Forces and potentials from energy bounds for ¹Ag, ³B₃u and ¹B₃u in Li₂H₂⁶⁺ (60° rhombus, R = 1.25 bohr)

Two electrons move in the continuum around fixed nuclei: Li(1), H(1), Li(2) and H(2) go round a rhombus of side R, whose angle at Li(1) is 60°, where R = 1.25. In atomic units Ĥ = h₁ + h₂ + 1/r₁₂, with h = −∇²/2 − 3/r_Li(1) − 1/r_H(1) − 3/r_Li(2) − 1/r_H(2). Energies omit the nuclear repulsion, 1/1.25 + 4·3/1.25 + 9/2.165 ≈ 14.557. The point group is D2h, with Li(1) at (1.08, 0, 0), H(1) at (0, 0.63, 0), Li(2) at (−1.08, 0, 0) and H(2) at (0, −0.63, 0). In each of the sectors ¹Ag (totally symmetric), ³B₃u (transforming like x) and ¹B₃u, the levels are E₀ ≤ E₁ ≤ …, with each multiplet counted once. What does an enclosure of E₀ prove about the exact state?

Bounds are rounded outwards (lower ones and ρ down, upper ones up), and the factor 2λ + 2c − s is rounded up. Relative widths come from the printed numbers.

Certified lower bounds on the levels of h include −7.720 (1ag), −7.451 (1b₃u), −5.082 (2ag) and −3.295 (3ag). Their sums bound the levels of Ĥ, as the repulsion is positive. Bazley's projection, 1/r₁₂ ≥ (Q r₁₂ Q)⁻¹ with Q spanned by the pairs of 28 orbitals, restores part of it:

sector | some low configurations without repulsion | Bazley's E₀ ≥ | Bazley's E₁ ≥
¹Ag | (1ag)² −15.440, (1b₃u)² −14.902, 1ag 2ag −12.802 | −14.723 | −13.599
³B₃u | 1ag 1b₃u −15.171, 1b₃u 2ag −12.533, 1b₃u 3ag −10.746 | −14.656 | −11.801
¹B₃u | 1ag 1b₃u −15.171, 1b₃u 2ag −12.533, 1b₃u 3ag −10.746 | −13.679 | −11.577

A normalized ψ of K correlated Gaussians has λ = ⟨Ĥ⟩ and r = (Ĥ − λ)ψ. Even with half its kinetic energy, h is certified to stay above −14.1. So with T the electrons' kinetic energy and any s > 0, Ĥ + c ≥ (T + s)/2 for c = 28.2 + s/2. Given ρ ≤ E₁ and μ ≥ ⟨r|(Ĥ + c)⁻¹|r⟩, the weighted Temple inequality bounds λ − E₀ by ε = μ(ρ + c)/(ρ − λ). Where Bazley's bound on E₀ is closer, ε is the distance to that. The part χ of ψ orthogonal to the exact state lies above ρ and has ⟨χ|Ĥ − E₀|χ⟩ ≤ ε, so ‖χ‖² ≤ b = ε/(ρ − λ) and ⟨χ|T|χ⟩ ≤ τ = 2ε + (2λ + 2c − s)b. By hydrogen's inequality ⟨χ|1/r|χ⟩ ≤ ‖χ‖‖∇χ‖, its 1/r₁₂ is at most √(bτ), and its Σ1/r over both electrons twice that. For an operator A ≥ 0, √⟨A⟩ obeys the triangle inequality, so the exact mean lies between the two values (√⟨ψ|A|ψ⟩ ± √⟨χ|A|χ⟩)², once the larger is divided by 1 − b. Each step is rounded outwards, with μ covering the rounding of λ, and each ± has one more unit in its last digit for the rounding of the root before it.

¹Ag has ρ = −13.599, s = 5 and c = 30.7. Some smaller bases give:

K | λ | μ | ε | b | τ | √(T in ψ) ± √τ | exact T
16 | −14.706 | 0.00965 | 0.017 | 0.0154 | 0.450 | 2.870 ± 0.672 | [4.8, 12.8]
32 | −14.7102 | 0.00127 | 0.0128 | 0.0116 | 0.339 | 2.869 ± 0.584 | [5.2, 12.1]
64 | −14.71074 | 0.000112 | 0.00173 | 0.00156 | 0.0456 | 2.869 ± 0.215 | [7.0, 9.6]

At K = 128 (53 s), λ = −14.710786 and μ = 1.01×10⁻⁵. Rounding up, ε = 0.000156, b = 0.000156/1.111786 = 0.000141, τ = 2·0.000156 + 26.98·0.000141 = 0.00412 and √(bτ) = 0.000763.

A | mean in ψ | its root ± √(bound in χ) | exact mean | relative width
T | 8.23073 | 2.8689 ± 0.0643 | [7.86, 8.61] | 9.1%
1/r₁₂ | 0.56791 | 0.7536 ± 0.0278 | [0.526, 0.611] | 15%
Σ1/r_Li(1) | 3.32766 | 1.8242 ± 0.0392 | [3.18, 3.48] | 9.0%
Σ1/r_H(1) | 1.77174 | 1.3311 ± 0.0392 | [1.66, 1.88] | 12%

³B₃u has ρ = −11.801, s = 5 and c = 30.7. Some smaller bases give:

K | λ | μ | ε | b | τ | √(T in ψ) ± √τ | exact T
16 | −14.6475 | 0.00318 | 0.0085 | 0.00299 | 0.0981 | 2.958 ± 0.315 | [6.9, 10.8]
32 | −14.64877 | 0.000430 | 0.00286 | 0.00101 | 0.0332 | 2.958 ± 0.184 | [7.6, 9.9]
64 | −14.648925 | 3.64×10⁻⁵ | 0.000242 | 8.50×10⁻⁵ | 0.00279 | 2.9576 ± 0.0530 | [8.43, 9.07]

At K = 128 (48 s), λ = −14.6489374 and μ = 3.68×10⁻⁶. Rounding up, ε = 0.0000245, b = 0.0000245/2.8479374 = 8.61×10⁻⁶, τ = 2·0.0000245 + 27.11·8.61×10⁻⁶ = 0.000283 and √(bτ) = 4.94×10⁻⁵.

A | mean in ψ | its root ± √(bound in χ) | exact mean | relative width
T | 8.74733 | 2.9576 ± 0.0170 | [8.64, 8.85] | 2.4%
1/r₁₂ | 0.510094 | 0.71421 ± 0.00704 | [0.500, 0.521] | 4.1%
Σ1/r_Li(1) | 3.410598 | 1.84678 ± 0.00995 | [3.373, 3.448] | 2.2%
Σ1/r_H(1) | 1.721388 | 1.31202 ± 0.00995 | [1.695, 1.748] | 3.1%

¹B₃u has ρ = −11.577, s = 5 and c = 30.7. Some smaller bases give:

K | λ | μ | ε | b | τ | √(T in ψ) ± √τ | exact T
16 | −13.5406 | 0.0101 | 0.0984 | 0.0502 | 1.67 | 2.65 ± 1.31 | [1, 17]
32 | −13.5445 | 0.00143 | 0.0139 | 0.00707 | 0.236 | 2.655 ± 0.487 | [4.7, 10.0]
64 | −13.54504 | 0.000156 | 0.00152 | 0.000773 | 0.0257 | 2.655 ± 0.162 | [6.2, 8.0]

At K = 128 (50 s), λ = −13.545099 and μ = 1.61×10⁻⁵. Rounding up, ε = 0.000157, b = 0.000157/1.968099 = 7.98×10⁻⁵, τ = 2·0.000157 + 29.31·7.98×10⁻⁵ = 0.00266 and √(bτ) = 0.000461.

A | mean in ψ | its root ± √(bound in χ) | exact mean | relative width
T | 7.04866 | 2.6549 ± 0.0517 | [6.77, 7.33] | 7.9%
1/r₁₂ | 1.45193 | 1.2050 ± 0.0216 | [1.40, 1.51] | 7.6%
Σ1/r_Li(1) | 3.06276 | 1.7501 ± 0.0305 | [2.95, 3.18] | 7.5%
Σ1/r_H(1) | 1.83456 | 1.3545 ± 0.0305 | [1.75, 1.92] | 9.3%

The total energy E is E₀ ∈ [λ − ε, λ] plus the centres' own [14.5569, 14.5570]. The virial theorem gives the force on a uniform stretch, −R dE/dR = E + ⟨T⟩:

state | E | E + ⟨T⟩ | dE/dR | the frame tends to
¹Ag | [−0.1541, −0.1537] | [7.7059, 8.4563] | [−6.77, −6.16] | expand
³B₃u | [−0.0921, −0.0919] | [8.5479, 8.7581] | [−7.01, −6.83] | expand
¹B₃u | [1.0116, 1.0120] | [7.7816, 8.3420] | [−6.68, −6.22] | expand

The exact means are ordered (with chains of overlapping ones in braces) as follows.
T: ¹B₃u < ¹Ag < ³B₃u
1/r₁₂: ³B₃u < ¹Ag < ¹B₃u
Σ1/r_Li(1): {¹B₃u, ¹Ag, ³B₃u}, where ¹B₃u lies below ³B₃u
Σ1/r_H(1): {¹Ag, ³B₃u, ¹B₃u}, where ³B₃u lies below ¹B₃u